Quenched free energy of a disordered three-state Potts chain in fields

Each site of an infinite chain has one of three colours. A step adds a site, with weight u, v or w for its colour, times x if it repeats the last one. Steps are independently of type A with u = 4 or B with u = 3, with probabilities 4/5 and 1/5, and x = 2, v = 2 and w = 1 throughout. Bound γ = lim ⟨ln Z⟩/N = −βf per step.

Bounds are rounded outwards (lower ones down, upper ones up), as are the least and greatest ratios below. Gaps come from the printed numbers.

The state is the last colour. From the old state (row) to the new (column), the transfer matrices are A = [8 2 1; 4 4 1; 4 2 2] and B = [6 2 1; 3 4 1; 3 2 2].

By Jensen, averaging Z itself bounds γ from above: (4/5)A + (1/5)B = [38 10 5; 19 20 5; 19 10 10]/5 has the characteristic polynomial 5λ³ − 68λ² + 201λ − 152 and top eigenvalue 9.8224, so γ ≤ 2.2847. Multiplying each type's matrix by some c > 0 only adds ⟨ln c⟩ to γ, but can improve this annealed bound (Morita). Annealing shifts the types' frequencies to 0.829 and 0.171, and c = (5, 6) counters that. It gives [196 52 26; 98 104 26; 98 52 52]/5, with eigenvalue 50.7885, and subtracting (4/5) ln 5 + (1/5) ln 6 leaves γ ≤ 2.2818. Such weights on runs of 2, 3 and 4 steps give 2.2817557, 2.2817557 and 2.2817557. From below, ln Z is convex in the entries' logarithms, so each entry may be replaced by its geometric mean: [7.5527 2 1; 3.7764 4 1; 3.7764 2 2] has eigenvalue 9.7798, and γ ≥ 2.2803.

End the product of matrices with the column e = (4, 3, 3), which doesn't change γ. A step M after the k steps W multiplies Z by a weighted mean of the ratios of WMe's components to We's, whatever came earlier. So the mean logarithms of the least and greatest ratio bound γ.
k = 0: Ae = (41, 31, 28): 28/3 to 31/3; Be = (33, 27, 24): 8 to 9. So (4/5) ln(28/3) + (1/5) ln 8 ≤ γ ≤ (4/5) ln(31/3) + (1/5) ln 9, or 2.202 ≤ γ ≤ 2.308.
k = 1: AAe = (418, 316, 282): 141/14 to 418/41; ABe = (342, 264, 234): 342/41 to 264/31; BAe = (336, 275, 241): 241/24 to 275/27; BBe = (276, 231, 201): 92/11 to 77/9. So (16/25) ln(141/14) + (4/25) ln(342/41) + (4/25) ln(241/24) + (1/25) ln(92/11) ≤ γ ≤ (16/25) ln(418/41) + (4/25) ln(264/31) + (4/25) ln(275/27) + (1/25) ln(77/9), or 2.271 ≤ γ ≤ 2.286.
k = 2: AAAe = (4258, 3218, 2868): 478/47 to 10.187; AABe = (3498, 2658, 2364): 159/19 to 8.412; ABAe = (3479, 2685, 2376): 132/13 to 10.173; ABBe = (2871, 2229, 1968): 319/38 to 743/88; BAAe = (3422, 2800, 2450): 10.165 to 10.185; BABe = (2814, 2316, 2022): 67/8 to 8.422; BBAe = (2807, 2349, 2040): 680/67 to 10.171; BBBe = (2319, 1953, 1692): 773/92 to 93/11. The unrounded ratios give 2.2802 ≤ γ ≤ 2.2828.
k = 3: AAAAe = (43368, 32772, 29204): 10.182 to 10.186; AAABe = (35664, 26988, 24036): 8.375 to 8.387; AABAe = (35578, 27032, 24038): 10.168 to 10.171; AABBe = (29394, 22368, 19878): 8.403 to 8.416; ABAAe = (35426, 27338, 24188): 10.180 to 10.183; ABABe = (29166, 22542, 19932): 8.383 to 8.396; ABBAe = (29194, 22664, 20006): 10.165 to 10.169; ABBBe = (24150, 18780, 16566): 8.411 to 8.426; BAAAe = (34852, 28514, 24946): 10.182 to 10.185; BAABe = (28668, 23490, 20538): 8.377 to 8.390; BABAe = (28620, 23553, 20559): 10.167 to 10.171; BABBe = (23652, 19497, 17007): 8.405 to 8.419; BBAAe = (28582, 23916, 20766): 10.179 to 10.183; BBABe = (23538, 19728, 17118): 8.385 to 8.399; BBBAe = (23580, 19857, 17199): 10.164 to 10.169; BBBBe = (19512, 16461, 14247): 8.413 to 59/7. The unrounded ratios give 2.28152 ≤ γ ≤ 2.28200.

Gaps are relative to the plain annealed bound's excess over the last row's midpoint, 0.0029.
k | sequences | γ ≥ | γ ≤ | gap | time
3 | 16 | 2.28152 | 2.28200 | 17% | <0.01 s
4 | 32 | 2.28171 | 2.28182 | 3.8% | <0.01 s
5 | 64 | 2.281745 | 2.281772 | 0.93% | <0.01 s
6 | 128 | 2.2817529 | 2.2817598 | 0.24% | <0.01 s
7 | 256 | 2.2817548 | 2.2817567 | 0.066% | <0.01 s
8 | 512 | 2.28175541 | 2.28175589 | 0.017% | <0.01 s

The periodic chain AABAA = [63928 24620 10900; 48480 18808 8300; 43144 16684 7376] grows at 2.2815 per step, below γ. Long pure stretches, with eigenvalues 10.1846 and 8.4188, give 2.2828, above γ.